Anharmonic zero-point energy of singlet ClSiI

In dimensionless normal coordinates q ∈ ℝ³, without rotational and Coriolis terms, model singlet ClSiI by H = Σωᵢ(pᵢ² + qᵢ²)/2 + V₃ + V₄ + 0.005Σqᵢ⁶, with pᵢ = −i∂ᵢ. In cm⁻¹, ω₁ = 496 (Si–Cl stretch), ω₂ = 333 (Si–I stretch) and ω₃ = 135 (bend), and

V₃ = −25q₁³ + 6.8q₁²q₂ − 3.4q₁²q₃ + 7q₁q₂² − 11q₁q₂q₃ + 4.4q₁q₃² − 13q₂³ − 7.3q₂²q₃ − 2.8q₃³,
V₄ = 1.8q₁⁴ − 1.3q₁²q₂² + 2.6q₁²q₂q₃ − 1.5q₁²q₃² + 0.71q₂⁴ + 0.077q₂²q₃² + 0.14q₃⁴.

These are the leading terms, rounded, of a fit to B3LYP/def2-TZVPP gradients, and the sextic wall is added by hand. Bound the lowest eigenvalue E. All claims are about this model, not about experiment.

Bounds, including any figure marked "at least", are rounded outwards (lower ones down, upper ones up), and the threshold for t is rounded up. Widths and percentages come from the printed numbers.

The wall is needed. Without it, the potential along q = t(1, 0, 2) is 518t² − 36.6t³ − 1.96t⁴, negative beyond t = 9.42, so a wave packet moved out there has arbitrarily low energy.

The harmonic ground state has energy 482, plus ¾(1.8 + 0.71 + 0.14) + ¼(−1.3 − 1.5 + 0.077) = 1.30675 from V₄ and 0.028125 from the wall. So E ≤ 483.334875. At second order, V₃'s mean slopes lower this by 31.8²/992 + 16.1²/666 + 9.55²/270 = 1.746, and its three-quantum states by 0.517 (0.315 from q₁³). The result, 481.072, is no bound.

For polynomials Wᵢ(q), ‖(∂ᵢ + Wᵢ)ψ‖² ≥ 0 says that pᵢ² ≥ ∂ᵢWᵢ − Wᵢ². So E ≥ L if the potential plus Σωᵢ(∂ᵢWᵢ − Wᵢ²)/2 − L is a sum of squares. A semidefinite program finds W and a Gram matrix of size 20, which are then made exact and checked. The slack is the distance from L to the best upper bound, 481.098, relative to the 2.24 by which the harmonic state lies above that.

terms in Wᵢ | coefficients | L | slack | time
linear | 12 | 322.2 | 7090% | 100 ms
linear, and qᵢ², qᵢ³ | 18 | 458.7 | 1000% | 100 ms
any quadratic (without qᵢ³) | 30 | 434.3 | 2090% | 100 ms
cubic in qᵢ and one other mode | 48 | 476.9 | 187% | 100 ms
any cubic | 60 | 480.98 | 5.3% | 200 ms

Ritz's method gives E ≤ 481.603 with up to 2 quanta (10 states), 481.100 with up to 4 quanta (35 states) and 481.098 with up to 6 quanta (84 states). Up to 14 quanta change none of these digits.

The last certificate's largest terms are

W₁ ≈ q₁ − 0.05q₁² − 0.045 − 0.01q₂q₃ + 0.008q₁q₂
W₂ ≈ q₂ − 0.039q₂² − 0.033 − 0.017q₂q₃ − 0.012q₁q₃
W₃ ≈ 0.999q₃ − 0.05 − 0.021q₃² + 0.013q₁q₃ − 0.013q₁q₂

To first order, −25q₁³ calls for 3·(−25)/1488 = −0.050 as the coefficient of q₁² in W₁; the optimum has −0.050. The dual program is a relaxation: it minimizes the energy over moments of q that obey just these inequalities. The next table gives the fall in L when one Wᵢ alone is kept linear, and uncertified moments for linear W / cubic W / the best Ritz state.

mode | loss | ⟨q⟩ | ⟨q²⟩ | ⟨q⁴⟩
1 (496) | 51 | 0.015 / 0.064 / 0.064 | 0.722 / 0.508 / 0.507 | 80.00 / 0.63 / 0.78
2 (333) | 26 | −0.014 / 0.048 / 0.048 | 0.801 / 0.505 / 0.505 | 44.10 / 0.73 / 0.77
3 (135) | 4.0 | 0.087 / 0.071 / 0.071 | 1.109 / 0.508 / 0.508 | 108.17 / 0.78 / 0.78

Of the first row's slack, the second row (one-mode terms) removes 86%, and the fourth (those and pairs of modes) 97%. For this model of singlet ClSiI, 480.98 ≤ E ≤ 481.098, a width of 0.025% of E. The harmonic value 482 is too high by at least 0.90, and the second-order one is not excluded. With the wall raised from 0.005, the same methods give [481.074, 481.158] (width 0.084) at 0.015 and [481.21, 481.37] (width 0.16) at 0.05.

Gaps and ratios use the printed bounds unless stated. Intermediate decimals and uncertified values are each rounded from full precision. The final lower bound is the row 'any cubic', and needs its whole certificate, not just the terms printed.